Raising a lower bound a few Pauli strings at a time: one C–C σ bond and one unpaired electron of the radical C=[C]CC with its C2–C3 bond stretched to 2.25 Å

The radical C₄H₇ (SMILES C=[C]CC, with its heavy atoms numbered from the left), with its C2–C3 bond stretched from 1.46 to 2.25 Å. We keep 3 electrons in 3 atom-centred combinations of ROHF/cc-pVDZ orbitals of the doublet, and freeze the other 28. They are 1 = sp(C2→C3), 2 = sp(C3→C2), 3 = sp(C2).

Let a_p and b_p remove an up and a down electron from orbital p, and E_pq = a_p†a_q + b_p†b_q. Then H = Σ h_pq E_pq + ½ Σ (pq|rs) (E_pq E_rs − δ_qr E_ps) is defined by these rounded integrals, with h_pq = h_qp and (pq|rs) = (qp|rs) = (rs|pq). Any others are set to zero. That can drop small repulsion integrals, apart from their mean field, which we add to h. With that and the rounding, this H is only a model of the active space. Energies are in millihartree.
h11 = −1415, h22 = −953, h33 = −1138, h12 = −156, h13 = −93, h23 = 16
(11|11) = 706, (11|22) = 342, (11|33) = 512, (22|22) = 625, (22|33) = 248, (33|33) = 581
(12|12) = 9, (13|13) = 53, (23|23) = 3
(11|12) = −5, (11|13) = −9, (11|23) = 4, (22|12) = −12, (22|13) = −12, (22|23) = 2, (33|12) = −10, (33|13) = 31, (33|23) = 14
(12|23) = −2, (13|23) = 2

Number the spin orbitals so that c_p = a_p and c_(p+3) = b_p. The Jordan–Wigner transformation gives each a qubit, with c_j = Z_1⋯Z_(j−1)(X_j + iY_j)/2, so that its occupation is (1 − Z_j)/2. Then H is this sum:
−1958.5 + 119.5 Z1 + 28.25 Z2 + 57.75 Z3 + 119.5 Z4 + 28.25 Z5 + 57.75 Z6 − 87.75 Y1Y2 − 87.75 X1X2 + 14 Y2Y3 + 14 X2X3 − 87.75 Y4Y5 − 87.75 X4X5 + 14 Y5Y6 + 14 X5X6 + 83.25 Z1Z2 + 114.75 Z1Z3 + 176.5 Z1Z4 + 85.5 Z1Z5 + 128 Z1Z6 + 2.5 Y1Y3 + 2.5 X1X3 + 61.25 Z2Z3 + 85.5 Z2Z4 + 156.25 Z2Z5 + 62 Z2Z6 + 128 Z3Z4 + 62 Z3Z5 + 145.25 Z3Z6 + 83.25 Z4Z5 + 114.75 Z4Z6 + 2.5 Y4Y6 + 2.5 X4X6 + 61.25 Z5Z6 − 46.5 Y1Z2Y3 − 46.5 X1Z2X3 − 46.5 Y4Z5Y6 − 46.5 X4Z5X6 − Z1Y2Y3 − Z1X2X3 + 1.25 Z1Y4Y5 + 1.25 Z1X4X5 − Z1Y5Y6 − Z1X5X6 + 3 Y1Y2Z3 + 1.25 Y1Y2Z4 + 3 Y1Y2Z5 + 2.5 Y1Y2Z6 + 3 X1X2Z3 + 1.25 X1X2Z4 + 3 X1X2Z5 + 2.5 X1X2Z6 + 3 Z2Y4Y5 + 3 Z2X4X5 − 0.5 Z2Y5Y6 − 0.5 Z2X5X6 − Y2Y3Z4 − 0.5 Y2Y3Z5 − 3.5 Y2Y3Z6 − X2X3Z4 − 0.5 X2X3Z5 − 3.5 X2X3Z6 + 2.5 Z3Y4Y5 + 2.5 Z3X4X5 − 3.5 Z3Y5Y6 − 3.5 Z3X5X6 − Z4Y5Y6 − Z4X5X6 + 3 Y4Y5Z6 + 3 X4X5Z6 + 2.25 Z1Y4Z5Y6 + 2.25 Z1X4Z5X6 + 2.25 Y1Y2Y4Y5 + 2.25 Y1Y2X4X5 − 0.5 Y1Y2Y5Y6 − 0.5 Y1Y2X5X6 + 2.25 Y1Z2Y3Z4 + 3 Y1Z2Y3Z5 − 7.75 Y1Z2Y3Z6 + 2.25 X1X2Y4Y5 + 2.25 X1X2X4X5 − 0.5 X1X2Y5Y6 − 0.5 X1X2X5X6 + 2.25 X1Z2X3Z4 + 3 X1Z2X3Z5 − 7.75 X1Z2X3Z6 + 3 Z2Y4Z5Y6 + 3 Z2X4Z5X6 − 0.5 Y2Y3Y4Y5 − 0.5 Y2Y3X4X5 + 0.75 Y2Y3Y5Y6 + 0.75 Y2Y3X5X6 − 0.5 X2X3Y4Y5 − 0.5 X2X3X4X5 + 0.75 X2X3Y5Y6 + 0.75 X2X3X5X6 − 7.75 Z3Y4Z5Y6 − 7.75 Z3X4Z5X6 + 0.5 Y1Z2Y3Y5Y6 + 0.5 Y1Z2Y3X5X6 + 0.5 X1Z2X3Y5Y6 + 0.5 X1Z2X3X5X6 + 0.5 Y2Y3Y4Z5Y6 + 0.5 Y2Y3X4Z5X6 + 0.5 X2X3Y4Z5Y6 + 0.5 X2X3X4Z5X6 + 13.25 Y1Z2Y3Y4Z5Y6 + 13.25 Y1Z2Y3X4Z5X6 + 13.25 X1Z2X3Y4Z5Y6 + 13.25 X1Z2X3X4Z5X6

E₀ is the lowest energy of this finite-basis H for N↑ = 2 up and N↓ = 1 down electrons. ⟨H⟩ is linear in the moments, the expectation values of Pauli strings. As H is real, we can take the state to be real. Then strings with an odd number of Y's have moment zero, and so do those that change N↑ by an odd number. Minimizing ⟨H⟩ over all values of the moments that meet a chosen set of necessary conditions is a semidefinite program, and gives a lower bound (the moment or sum-of-squares hierarchy, or bootstrap).

The conditions that we impose are:
- Box bounds: every moment is within ±1.
- The square O†O has ⟨O†O⟩ ≥ 0 for every real combination O of the operators in a chosen basis, so that their moment matrix ⟨A†B⟩ is positive semidefinite. The basis can hold 1 and any string that is quadratic in the fermions: a single Z, or X or Y on each of two qubits with Z's between them, times i if it has one Y. The matrix has two blocks: mixed, for those that change N↑ by one, and same-spin, for the others. A moment enters the program when it first appears in H or in a condition, so a larger basis can bring new unknowns. So we test a candidate on the known part of its matrix, leaving out the operators whose products with it are new moments.
- Sum rules: ⟨(2N↑ − 4)P⟩ = ⟨(2N↓ − 2)P⟩ = 0 for every operator P that the basis can hold, where 2N↑ = 3 − Z1 − Z2 − Z3 and 2N↓ = 3 − Z4 − Z5 − Z6.

This H is small enough to diagonalize, so we do that first. To make a trial state, we take the main kets of the exact lowest state, and optimize and round their amplitudes. This trial state, which we don't normalize, gives an upper bound. Its kets give the qubits in order, with Z = 1 on 0 and Z = −1 on 1.
ψ = 20|011100⟩ + 18|101010⟩ + 17|101100⟩ − 12|110100⟩ + 9|011010⟩ − 5|110010⟩ − 2|110001⟩ + 2|101001⟩ + 2|011001⟩
Its energy is U ≈ −2699.114. By the gap we mean U minus the lower bound, and by a gain or loss a rise or fall of the lower bound. We also use E₀ to judge our progress and decide when to stop.

We start with these operators in the basis:
Block same-spin: all but iY4X5, Y4Y5, iY4Z5X6, Y4Z5Y6, X4X5, iX4Y5, X4Z5X6, iX4Z5Y6, iY5X6, Y5Y6, X5X6 and iX5Y6
The bound is then −2990.2.

At each step we look for single operators or small groups that would rule out the current minimizer, and shortlist them, mainly by cheap estimates that use ψ. We try each candidate by solving again, and keep the one that raises the bound most per operator. Those that we show or work through are picked afterwards: the winner, and a sample that favours large gains and violations. Choices are made before rounding, and ties or very near ties are broken arbitrarily. Gains, losses and computed bounds follow from the rounded gaps, so a very small gain or loss shows as zero. Moments, matrix entries, weights and other diagnostics are each rounded from unrounded values, so they can disagree in the last digits, or show as zero when small. Numbers are computed in floating point unless they are called proved. Proved bounds are rounded outwards, and the windows between them come from the printed numbers. By the minimizer we mean the optimal moments, taken near their analytic centre if they aren't unique.

The dual solution is a certificate: it writes ⟨H⟩ as the bound plus nonnegative terms, such as weighted squares. A term's slack is its value in ψ, so the slacks add up to the gap and show where the bound, or ψ, falls short. In a tight certificate, an operator's square can therefore have a large weight only if the operator nearly annihilates ψ. A certificate's split into squares isn't unique, so squares that we quote in different places can come from different splits. In tables, O combines the new operators, and perhaps some already in the basis, so that its square has a negative average at the minimizer.

Step 1. The gap is 291.1. We try 23 candidates, and show 10.
Terms with most slack, taking at most one from each block: the square of Z5 + 0.99 Z2 + 0.42 iY1X2 − 0.47 + … with weight 66 has 22; 20(1 − ⟨Y4Z5Y6⟩) has 17; 20(1 − ⟨X4Z5X6⟩) has 17.
The off-diagonal moments that lower the minimizer's energy most, relative to ψ, are ⟨Y4Z5Y6⟩ = 1 (0.15 in ψ; coefficient −46.5 in ⟨H⟩, counting every term with this moment), ⟨X4Z5X6⟩ = 1 (0.15 in ψ; coefficient −46.5 in ⟨H⟩) and ⟨Y5Y6⟩ = −1 (0.10 in ψ; coefficient 14 in ⟨H⟩).
add | O | ⟨O†O⟩ | in ψ | gain
iY4X5, iX4Z5Y6 | Z4 − iY4X5 + iX4Z5Y6 | −3.0 | 1.2 | 148.6
iY4Z5X6 | Z4 − 0.7 iY4Z5X6 + 0.7 | −0.82 | 1.3 | 49.6
Y4Z5Y6 | Y4Z5Y6 + 0.9 X1Z2X3 + 0.7 Z2 + 0.7 Y2Y3 | −3.6 | 1.2 | 93.5
X4X5 | X4X5 + 0.7 X1X2 − 0.6 Y2Y3 − 0.8 | −2.9 | 1.5 | 40.9
X4Z5X6 | X4Z5X6 + 0.9 X1Z2X3 + 0.7 Z2 + 0.7 Y2Y3 | −3.6 | 1.2 | 93.5
iX4Z5Y6, iY5X6 | iX4Z5Y6 + iY5X6 − Z6 | −3.0 | 1.2 | 120.5
Y5Y6 | Y5Y6 + 0.9 X1Z2X3 + 0.7 Z2 + 0.7 Y2Y3 | −3.6 | 1.2 | 32.1
X5X6 | X5X6 + 0.9 X1Z2X3 + 0.7 Z2 + 0.7 Y2Y3 | −3.6 | 1.2 | 32.1
iX5Y6 | Z5 − iX5Y6 − Z6 | −3.0 | 2.8 | 26.0
X1Z2Z3Z4X5, Y2Z3Y4, iY2Z3Z4X5 | Y2Z3Y4 − 0.9 X1Z2Z3Z4X5 + 0.9 iY2Z3Z4X5 | −2.1 | 1.2 | 3.8
We keep Y4Z5Y6. The new certificate has Y4Z5Y6 in the square of Y4Z5Y6 − 0.67 Z4 + 0.22 X1Z2X3 − 0.75 + …, with weight 31, and its cross terms with Y4Z5Y6 supply all of the coefficient 13.25 of ⟨X1Z2X3Y4Z5Y6⟩ in ⟨H⟩.

Step 2. The gap is 197.6. We try 22 candidates, and show 8.
Terms with most slack: the square of Z2 + 0.67 Y4Z5Y6 + 0.66 Z5 − 0.94 + … with weight 40 has 42; 13(1 + ⟨Y1Z2Y3X4Z5X6⟩) has 15.
(a) The minimizer has ⟨Y1Y2Y4Y5⟩ = −1 (0.80 in ψ; coefficient 2.25 in ⟨H⟩), ⟨Y1Y2⟩ = 0.61 and ⟨Y4Y5⟩ = 1. For O = iY1Z2Z3X4 + 0.9 Y1Z2Z3Z4Y5 + 0.9 iX2Z3Z4Y5,
⟨O†O⟩ = 2.62 − 1.8⟨Y4Y5⟩ + 1.8⟨Y1Y2Y4Y5⟩ − 1.62⟨Y1Y2⟩ = 2.62 − 1.80 − 1.80 − 0.99 = −1.97, against 1.2 in ψ.
Adding iY1Z2Z3X4, Y1Z2Z3Z4Y5 and iX2Z3Z4Y5 would constrain ⟨Y4Y5⟩ and ⟨Y1Y2Y4Y5⟩, whose box-bound terms have slack 6 + 4 = 10. They gain 3.6. The new minimizer satisfies this square mainly by moving ⟨Y1Y2Y4Y5⟩ from −1 to 0.60.
(b) The minimizer has ⟨Y5Y6⟩ = −1 (0.10 in ψ; coefficient 14 in ⟨H⟩) and ⟨Y4Y6⟩ = 0.74 (0.15 in ψ; coefficient 2.5 in ⟨H⟩). For O = iY4X5 − 0.9 Y4Z5Y6 + 0.9 Z5,
⟨O†O⟩ = 2.62 + 1.8⟨Y5Y6⟩ − 1.8⟨Y4Y5⟩ − 1.62⟨Y4Y6⟩ = 2.62 − 1.80 − 1.80 − 1.20 = −2.18, against 1.0 in ψ.
Adding iY4X5 would bring in 6 new moments, and constrain ⟨Y5Y6⟩, ⟨Y4Y5⟩ and ⟨X4X5⟩, whose box-bound terms have slack 8 + 6 + 6 = 20. It gains 96.4.
Gains from other candidates: iY4X5 and iX5Y6 → 111.2; X4X5, Y5Y6 and X5X6 → 105.9; iX4Y5 → 72.5; iY5X6 → 24.4; Y5Y6 → 30.0; X5X6 → 67.9.
We keep iY4X5. To see why iY4X5 and Z5 go together, note that iY4X5|101100⟩ = −Z5|101010⟩. These kets have amplitudes 17 and 18 in ψ, so they cancel in iY4X5 + 0.94 Z5. Its square averages to 0.27 in ψ, against 1.0 for iY4X5 alone. The new certificate has iY4X5 in the square of Z5 + 0.75 iY4X5 + 0.4 Z2 − 0.31 + …, with weight 122.

Step 3. The gap is 101.2. We try 22 candidates, and show 7.
(a) The minimizer has ⟨Z3Y5Y6⟩ = 1 (−0.07 in ψ; coefficient −3.5 in ⟨H⟩), ⟨Y1Y2Y5Y6⟩ = 1 (0.08 in ψ; coefficient −0.5 in ⟨H⟩) and ⟨Y1Y2Z3⟩ = −0.75. For O = Y5Y6 − 0.9 Y1Y2 − 0.9 Z3,
⟨O†O⟩ = 2.62 − 1.8⟨Y1Y2Y5Y6⟩ − 1.8⟨Z3Y5Y6⟩ + 1.62⟨Y1Y2Z3⟩ = 2.62 − 1.80 − 1.80 − 1.22 = −2.20, against 1.3 in ψ.
Adding Y5Y6 would constrain ⟨Z3Y5Y6⟩, ⟨Y2Y3Y5Y6⟩, ⟨X2X3Y5Y6⟩, ⟨Y1Z2Y3Y5Y6⟩ and 4 more, whose box-bound terms have slack 3 + 1 + 1 + 1 + 2 = 8. It gains 17.0.
(b) The minimizer has ⟨Y1Z2Y3X4Z5X6⟩ = −1 (0.10 in ψ; coefficient 13.25 in ⟨H⟩) and ⟨X2X3X4Z5X6⟩ = −1 (−0.09 in ψ; coefficient 0.5 in ⟨H⟩). For O = X4Z5X6 + 0.9 Y1Z2Y3 + 0.9 X2X3,
⟨O†O⟩ = 2.62 + 1.8⟨Y1Z2Y3X4Z5X6⟩ + 1.8⟨X2X3X4Z5X6⟩ + 1.62⟨Y1Y2Z3⟩ = 2.62 − 1.80 − 1.80 − 1.22 = −2.20, against 1.4 in ψ.
Adding X4Z5X6 would bring in the new moments ⟨Y1Y2X4Z5X6⟩ and ⟨X1X2X4Z5X6⟩, and constrain ⟨Y1Z2Y3X4Z5X6⟩, ⟨X1Z2X3X4Z5X6⟩, ⟨Z3X4Z5X6⟩, ⟨Z2X4Z5X6⟩ and 2 more, whose box-bound terms have slack 15 + 15 + 11 + 1 + 1 = 43. It gains 46.2.
Gains from other candidates: Y4Y5 → 17.9; X5X6 → 15.6; iX5Y6 → 14.8; X1Z2Z3X4, iY2Z3X4 and Y2Z3Z4Y5 → 2.8; iX1Z2Z3Y4, X1Z2Z3Z4X5 and iY2Z3Z4X5 → 2.8.
We keep X4Z5X6.

Step 4. The gap is 55.0. We try 22 candidates, and show 7.
Terms with most slack: the square of Z5 + 0.79 iY4X5 − 0.78 Z1 − 0.76 Z2 + … with weight 20 has 14; 2.3(1 + ⟨Y1Y2Y4Y5⟩) has 4.1.
Off the diagonal, the energy is lowered most by ⟨Y4Z5Y6⟩ = 0.29 (0.15 in ψ; coefficient −46.5 in ⟨H⟩), ⟨X4Z5X6⟩ = 0.29 (0.15 in ψ; coefficient −46.5 in ⟨H⟩), ⟨Y1Y2Y4Y5⟩ = −1 (0.80 in ψ; coefficient 2.25 in ⟨H⟩) and ⟨Y1Y2X4X5⟩ = −1 (0.80 in ψ; coefficient 2.25 in ⟨H⟩).
The minimizer has ⟨X1X2Y4Y5⟩ = −1 (0.80 in ψ; coefficient 2.25 in ⟨H⟩), ⟨X1X2⟩ = 0.74 and ⟨Y4Y5⟩ = 0.79. For O = X1Z2Z3X4 − Y2Z3Z4Y5 − 0.9 iY2Z3X4,
⟨O†O⟩ = 2.81 + 2⟨X1X2Y4Y5⟩ − 1.8⟨X1X2⟩ − 1.8⟨Y4Y5⟩ = 2.81 − 2.00 − 1.33 − 1.42 = −1.94, against 1.4 in ψ.
Adding X1Z2Z3X4, iY2Z3X4 and Y2Z3Z4Y5 would constrain ⟨X1X2Y4Y5⟩, whose box-bound term has slack 4. They gain 2.6.
Other candidates:
add | O | ⟨O†O⟩ | in ψ | gain
Y4Y5 | Y4Y5 + 0.8 Y1Y2 − 0.7 X2X3 − 0.8 | −2.9 | 1.8 | 15.3
iY4Z5X6 | Z6 + 0.9 iY4Z5X6 − 0.8 Y4Z5Y6 + 0.7 Z3 − 0.4 Y1Z2Y3 − 0.4 X1Z2X3 | −0.43 | 0.080 | 10.8
Y5Y6 | Y5Y6 − 0.8 X1X2 − 0.7 Z3 + 0.6 Y1Z2Y3 | −3.0 | 1.2 | 11.2
Y5Y6, X5X6 | Y1Y2 + Z3 − 0.9 Y5Y6 − 0.9 X5X6 | −5.6 | 1.5 | 17.8
X5X6 | X5X6 − 0.8 Y1Y2 − 0.7 Z3 + 0.6 X1Z2X3 | −3.0 | 1.2 | 9.3
X1Z2Z3X4, iX1Z2Z3Z4Y5, iY2Z3X4 | iX1Z2Z3Z4Y5 + iY2Z3X4 − 0.9 X1Z2Z3X4 | −2.0 | 1.4 | 2.6
We keep Y4Y5. The new certificate has Y4Y5 in the square of iY4X5 + 0.85 Z5 − 0.53 Y4Y5 + 0.32 + …, with weight 53, and its cross terms with Y4Y5 supply −18 of the coefficient −87.75 of ⟨Y4Y5⟩ in ⟨H⟩.

Step 5. The gap is 39.7. We try 22 candidates, and show 8.
Terms with most slack: the square of Z2 + 0.83 Z1 + 0.74 Y1Z2Y3 + 0.74 X1Z2X3 + … with weight 22 has 11; 2.3(1 + ⟨Y1Y2X4X5⟩) has 4.1; 2.3(1 + ⟨X1X2X4X5⟩) has 4.1.
Off the diagonal, the energy is lowered most by ⟨Y1Y2X4X5⟩ = −1 (0.80 in ψ; coefficient 2.25 in ⟨H⟩), ⟨X1X2X4X5⟩ = −1 (0.80 in ψ; coefficient 2.25 in ⟨H⟩) and ⟨Z3Y5Y6⟩ = 1 (−0.07 in ψ; coefficient −3.5 in ⟨H⟩).
The minimizer has ⟨Y1Y2X4X5⟩ = −1 (0.80 in ψ; coefficient 2.25 in ⟨H⟩), ⟨Y1Y2⟩ = 0.75 and ⟨X4X5⟩ = 0.82. For O = Y1Z2Z3Y4 − X2Z3Z4X5 + 0.9 iY1Z2Z3Z4X5,
⟨O†O⟩ = 2.81 + 2⟨Y1Y2X4X5⟩ − 1.8⟨X4X5⟩ − 1.8⟨Y1Y2⟩ = 2.81 − 2.00 − 1.48 − 1.35 = −2.02, against 1.4 in ψ.
Adding Y1Z2Z3Y4, iY1Z2Z3Z4X5 and X2Z3Z4X5 would constrain ⟨Y1Y2X4X5⟩, whose box-bound term has slack 4.1. They gain 2.8.
Other candidates:
add | O | ⟨O†O⟩ | in ψ | gain
X4X5 | X4X5 + 0.8 Y1Y2 − 0.6 X2X3 − 0.8 | −2.8 | 1.7 | 10.3
iX4Z5Y6 | iX4Z5Y6 − Z6 + 0.9 X4Z5X6 − 0.7 Z3 + 0.4 Y1Z2Y3 + 0.4 X1Z2X3 | −0.43 | 0.084 | 8.6
iY5X6 | X4Z5X6 − 0.8 iY5X6 − 0.7 Z3 + 0.5 Y1Z2Y3 + 0.5 X1Z2X3 − 1.1 | −0.13 | 0.34 | 3.1
Y5Y6 | Y5Y6 − 0.8 X1X2 − 0.7 Z3 + 0.6 Y1Z2Y3 | −2.9 | 1.2 | 6.6
Y1Z2Z3Y4, iX2Z3Y4, X2Z3Z4X5 | Y1Z2Z3Y4 − X2Z3Z4X5 + 0.9 iX2Z3Y4 | −2.0 | 1.4 | 2.8
iX1Z2Z3Y4, X1Z2Z3Z4X5, Y2Z3Y4 | X1Z2Z3Z4X5 − Y2Z3Y4 − 0.9 iX1Z2Z3Y4 | −2.0 | 1.4 | 2.8
iX1Z2Z3Y4, X1Z2Z3Z4X5, iY2Z3Z4X5 | iX1Z2Z3Y4 + iY2Z3Z4X5 − 0.9 X1Z2Z3Z4X5 | −2.0 | 1.4 | 2.8
We keep X4X5. Note that X4X5|011100⟩ = Y4Y5|011100⟩. So this ket of ψ is annihilated by X4X5 − Y4Y5. Its square averages to 0.038 in ψ, against 1.0 for X4X5 alone. The new certificate has X4X5 in the square of iY4X5 + Z5 − 0.73 Y4Y5 + 0.49 X4X5 + …, with weight 23.

Step 6. The gap is 29.43. We try 22 candidates, and show 7.
Off the diagonal, the energy is lowered most by ⟨Z3Y5Y6⟩ = 1 (−0.07 in ψ; coefficient −3.5 in ⟨H⟩), ⟨Z3X5X6⟩ = 1 (−0.07 in ψ; coefficient −3.5 in ⟨H⟩), ⟨Y1Z2Y3Y4Z5Y6⟩ = −0.14 (0.10 in ψ; coefficient 13.25 in ⟨H⟩) and ⟨X1Z2X3Y4Z5Y6⟩ = −0.14 (0.10 in ψ; coefficient 13.25 in ⟨H⟩).
The minimizer has ⟨Y5Y6⟩ = 0.011 (0.10 in ψ; coefficient 14 in ⟨H⟩), ⟨Y4Y6⟩ = 0.221 (0.15 in ψ; coefficient 2.5 in ⟨H⟩) and ⟨Y4Y5⟩ = 0.807. For O = iY4X5 − Y4Z5Y6 + Z5 − iX5Y6,
⟨O†O⟩ = 4 + 4⟨Y5Y6⟩ − 4⟨Y4Y5⟩ − 4⟨Y4Y6⟩ = 4.000 + 0.044 − 3.228 − 0.884 = −0.068, against 0.36 in ψ.
Adding iX5Y6 would bring in 6 new moments. It gains 3.01.
Other candidates:
add | O | ⟨O†O⟩ | in ψ | gain
iX4Z5Y6 | iX4Z5Y6 − Z6 + 0.9 X4Z5X6 − 0.7 Z3 + 0.4 Y1Z2Y3 + 0.4 X1Z2X3 | −0.44 | 0.084 | 8.65
Y5Y6 | Y5Y6 − 0.8 X1X2 − 0.7 Z3 + 0.6 Y1Z2Y3 | −2.9 | 1.2 | 6.29
X5X6 | X5X6 − 0.8 X1X2 − 0.7 Z3 + 0.6 Y1Z2Y3 | −2.9 | 1.2 | 7.07
Y1Z2Z3Z4Y5, X3Z4Z5X6, iX3Z4Z5Y6 | X3Z4Z5X6 − 0.7 Y1Z2Z3Z4Y5 + 0.7 iX3Z4Z5Y6 | −0.73 | 0.67 | 0.32
iY3Z4X5, iY3Z4Z5X6, iX3Z4Z5Y6 | iX3Z4Z5Y6 + 0.8 iY3Z4X5 + 0.6 iY3Z4Z5X6 | −0.54 | 1.2 | 0.93
iY3Z4Z5X6, Y3Z4Z5Y6, X3Z4X5 | Y3Z4Z5Y6 − 0.7 iY3Z4Z5X6 − 0.7 X3Z4X5 | −0.73 | 0.70 | 1.58
We keep iX4Z5Y6. Note that iX4Z5Y6|011100⟩ = −X4Z5X6|011100⟩. So this ket of ψ is annihilated by iX4Z5Y6 + X4Z5X6. Its square averages to 0.038 in ψ, against 1.0 for iX4Z5Y6 alone. The new certificate has iX4Z5Y6 in the square of iX4Z5Y6 + 0.86 X4Z5X6 + 0.78 Z4 + 0.69 Z2 + …, with weight 20, and its cross terms with iX4Z5Y6 supply −31 of the coefficient −46.5 of ⟨Y4Z5Y6⟩ in ⟨H⟩.

Step 7. The gap is 20.78. We try 22 candidates, and show 9.
Terms with most slack: the square of Z5 + 0.87 Z2 + 0.4 iY4X5 − 0.85 + … with weight 40 has 3.9; 2.5(1 − ⟨Z3Y5Y6⟩) has 2.7.
(a) The minimizer has ⟨Z3X5X6⟩ = 1 (−0.07 in ψ; coefficient −3.5 in ⟨H⟩), ⟨Y1Y2X5X6⟩ = 1 (0.08 in ψ; coefficient −0.5 in ⟨H⟩) and ⟨Y1Y2Z3⟩ = −0.76. For O = X5X6 − 0.9 Y1Y2 − 0.9 Z3,
⟨O†O⟩ = 2.62 − 1.8⟨Y1Y2X5X6⟩ − 1.8⟨Z3X5X6⟩ + 1.62⟨Y1Y2Z3⟩ = 2.62 − 1.80 − 1.80 − 1.23 = −2.21, against 1.3 in ψ.
Adding X5X6 would constrain ⟨Z3X5X6⟩, ⟨Y2Y3X5X6⟩, ⟨X2X3X5X6⟩, ⟨Y1Z2Y3X5X6⟩ and 4 more, whose box-bound terms have slack 2.7 + 0.7 + 0.7 + 0.5 + 1.9 = 6.5. It gains 6.50.
(b) The minimizer has ⟨Z3Y5Y6⟩ = 1 (−0.07 in ψ; coefficient −3.5 in ⟨H⟩) and ⟨Z6⟩ = 0.96. For O = Y3Z4Z5Y6 − 0.7 iY3Z4Z5X6 − 0.7 X3Z4X5,
⟨O†O⟩ = 1.98 − 1.4⟨Z6⟩ − 1.4⟨Z3Y5Y6⟩ = 1.98 − 1.34 − 1.40 = −0.76, against 0.70 in ψ.
Adding iY3Z4Z5X6, Y3Z4Z5Y6 and X3Z4X5 would constrain ⟨Z3Y5Y6⟩, whose box-bound term has slack 2.7. They gain 1.76.
Gains from other candidates: iY4Z5X6 → 3.71; Y5Y6 → 6.36; X1Z2Z3Z4Z5X6, iX1Z2Z3Z4Z5Y6 and iY3Z4X5 → 0.36; X1Z2Z3Z4Z5X6, iX1Z2Z3Z4Z5Y6 and Y3Z4Y5 → 0.36; iY3X4, Y3Z4Y5 and X3Z4Z5X6 → 1.14; Y3Z4Y5, X3Z4Z5X6 and iX3Z4Z5Y6 → 1.76; iY3Z4Z5X6, Y3Z4Z5Y6 and iX3Z4Y5 → 1.76.
We keep X5X6. Note that X5X6|101100⟩ = Y4Z5Y6|101010⟩. These kets have amplitudes 17 and 18 in ψ, so they cancel in X5X6 − 0.94 Y4Z5Y6. Its square averages to 0.27 in ψ, against 1.0 for X5X6 alone. The new certificate has X5X6 in the square of Z4 − 0.89 X4X5 + 0.83 Y4Y5 + 0.34 X5X6 + …, with weight 7.4.

Step 8. The gap is 14.28. We try 22 candidates, and show 8.
Off the diagonal, the energy is lowered most by ⟨Z3Y5Y6⟩ = 1 (−0.07 in ψ; coefficient −3.5 in ⟨H⟩), ⟨Y1Z2Y3Y4Z5Y6⟩ = −0.09 (0.10 in ψ; coefficient 13.25 in ⟨H⟩), ⟨X1Z2X3Y4Z5Y6⟩ = −0.09 (0.10 in ψ; coefficient 13.25 in ⟨H⟩) and ⟨Y1Y2X4X5⟩ = 0.47 (0.80 in ψ; coefficient 2.25 in ⟨H⟩).
add | O | ⟨O†O⟩ | in ψ | gain
iY4Z5X6 | iY4Z5X6 − Y4Z5Y6 + 0.9 Z6 + 0.6 Z3 − 0.4 Y1Z2Y3 − 0.4 X1Z2X3 | −0.24 | 0.10 | 3.77
Y5Y6 | Y5Y6 − 0.8 X1X2 − 0.7 Z3 + 0.6 Y1Z2Y3 | −3.0 | 1.2 | 6.42
iX5Y6 | X5X6 + 0.9 iX5Y6 − 0.5 Z3 + 0.4 Y1Z2Y3 + 0.4 X1Z2X3 − 0.8 | −0.16 | 0.080 | 2.78
iY3Z4X5, iX3Y4, iX3Z4Z5Y6 | iY3Z4X5 + 0.8 iX3Z4Z5Y6 − 0.5 iX3Y4 | −0.33 | 1.3 | 0.53
iY3Z4X5, X3Z4X5, iX3Z4Z5Y6 | iY3Z4X5 + 0.8 iX3Z4Z5Y6 − 0.6 X3Z4X5 | −0.57 | 1.1 | 0.94
iY3Z4X5, X3Z4Z5X6, iX3Z4Z5Y6 | iX3Z4Z5Y6 + 0.7 iY3Z4X5 + 0.7 X3Z4Z5X6 | −0.77 | 0.70 | 1.80
iY3Z4Z5X6, Y3Z4Z5Y6, X3Z4X5 | Y3Z4Z5Y6 − 0.7 iY3Z4Z5X6 − 0.7 X3Z4X5 | −0.77 | 0.70 | 1.80
Y3Z4Z5Y6, X3Z4X5, iX3Z4Z5Y6 | Y3Z4Z5Y6 − 0.8 X3Z4X5 + 0.6 iX3Z4Z5Y6 | −0.57 | 1.1 | 0.94
We keep Y5Y6.

If a square averages to −v at the minimizer, forcing it up to zero should raise the bound by about kv²/2, where k is its stiffness. A new operator often gains more than that, since it allows other squares too. One extra solve gives the stiffness of every square: 1/k = gᵀ(∇²Φ)⁻¹g, where g is the gradient of that average with respect to the independent moments, and Φ = −μ Σ log det is the interior-point solver's barrier, summed over the blocks and scalar inequalities, at the central path's point with μ = gap/200. These estimates can be a poor guide, so we leave them out at steps where box bounds account for much of the gap.

Step 9. The gap is 7.86. We try 4 candidates, and show 3.
Terms with most slack: the square of Z5 + 0.82 Z2 + 0.41 iY4X5 − 0.8 + … with weight 40 has 3.9.
Off the diagonal, the energy is lowered most by ⟨Y1Z2Y3Y4Z5Y6⟩ = −0.08 (0.10 in ψ; coefficient 13.25 in ⟨H⟩), ⟨X1Z2X3Y4Z5Y6⟩ = −0.08 (0.10 in ψ; coefficient 13.25 in ⟨H⟩) and ⟨Y1Y2X4X5⟩ = 0.46 (0.80 in ψ; coefficient 2.25 in ⟨H⟩).
add | lowest eigenvector of the enlarged matrix | eigenvalue −v | eigenvector's square in ψ | k | kv²/2 | gain
iY4Z5X6 | 0.5 iY4Z5X6 − 0.4 Y4Z5Y6 − 0.3 Y1Z2Y3 − 0.3 X1Z2X3 + … | −0.15 | 0.022 | 440 | 5.0 | 3.82
iX4Y5 | 0.6 iX4Y5 + 0.4 X4X5 − 0.3 Z5 − 0.3 + … | −0.019 | 0.045 | 920 | 0.17 | 0.67
iX5Y6 | 0.6 iX5Y6 + 0.4 X5X6 + 0.4 Y1Z2Y3 + 0.4 X1Z2X3 + … | −0.14 | 0.036 | 330 | 3.2 | 2.75
We keep iY4Z5X6. Note that iY4Z5X6|011100⟩ = Y4Z5Y6|011100⟩. So this ket of ψ is annihilated by iY4Z5X6 − Y4Z5Y6. Its square averages to 0.038 in ψ, against 1.0 for iY4Z5X6 alone. The new certificate has iY4Z5X6 in the square of iY4Z5X6 − 0.98 Y4Z5Y6 + 0.77 X4Z5X6 − 0.15 Z4 + …, with weight 82, and its cross terms with iY4Z5X6 supply −25 of the coefficient −46.5 of ⟨X4Z5X6⟩ in ⟨H⟩.

Step 10. The gap is 4.04. We try 3 candidates.
Terms with most slack: the square of Z2 + 0.79 Z5 + 0.42 iY1X2 − 0.87 + … with weight 32 has 3.3.
Off the diagonal, the energy is lowered most by ⟨Y1Y2X4X5⟩ = 0.51 (0.80 in ψ; coefficient 2.25 in ⟨H⟩), ⟨X1X2X4X5⟩ = 0.51 (0.80 in ψ; coefficient 2.25 in ⟨H⟩), ⟨Y1Y2Y4Y5⟩ = 0.52 (0.80 in ψ; coefficient 2.25 in ⟨H⟩) and ⟨X1X2Y4Y5⟩ = 0.52 (0.80 in ψ; coefficient 2.25 in ⟨H⟩).
Gains from some candidates: iX4Y5 → 0.09; iY5X6 → 0.17; iX5Y6 → 0.04.
A larger group can help where its members can't. So when progress is slow, we may also add many of a block's operators at once, and repeatedly drop those that the certificate needs least. Of the groups along the way that are small enough for one step (never over 14) and keep over 15% of the gain that the pruning starts with, we take the one that gains most per operator. Blocks that lack fewer than four operators are left out. A dash means that the operators added gain too little to be worth pruning, or that pruning left no such group.
block | missing operators | gain from all | group left by pruning | its gain | per operator
mixed | 36 | 3.94 | iY1Z2Z3Z4X5, Y1Z2Z3Z4Y5, X1Z2Z3X4, iX1Z2Z3Y4, X1Z2Z3Z4X5, iX1Z2Z3Z4Y5, iY2Z3Z4X5, iY3Z4X5, Y3Z4Y5, X3X4, X3Z4X5, iX3Z4Y5 | 3.48 | 0.29
We keep iY1Z2Z3Z4X5, Y1Z2Z3Z4Y5, X1Z2Z3X4, iX1Z2Z3Y4, X1Z2Z3Z4X5, iX1Z2Z3Z4Y5, iY2Z3Z4X5, iY3Z4X5, Y3Z4Y5, X3X4, X3Z4X5 and iX3Z4Y5.

With 21 operators added, the bound is −2699.675 and the gap is 0.561. We stop here to keep the program small.

Gains from completing one block: same-spin → 0.274; mixed → 0.457.
Putting every allowed operator into the basis would leave a gap of 0.104.

The sum-of-squares certificate for the conditions that we chose, rounded to rational numbers and verified in exact arithmetic, proves E₀ ≥ −2699.676. These are some of its main squares:
weight | operator | slack
80 | Z5 + 0.76 Z2 + 0.57 iY4X5 − 0.3 iX1Y2 + … | 0.14
47 | iX1Y2 + 0.63 Z1 + 0.59 Y1Y2 − 0.43 iY1Z2X3 + … | 0.05
40 | X1Z2Z3Z4X5 + 0.59 iX1Z2Z3Z4Y5 − 0.52 iY2Z3Z4X5 + 0.47 Y1Z2Z3Z4Y5 + … | 0.14
17 | X3Z4X5 + 0.99 iX3Z4Y5 − 0.86 iY3Z4X5 + 0.82 Y3Z4Y5 + … | 0.04

With the trial state, we have proved −2699.676 ≤ E₀ ≤ −2699.113, a window of 0.563. Our earlier diagonalization gave E₀ ≈ −2699.218, so the lower bound is off by 0.458 and the upper by 0.105.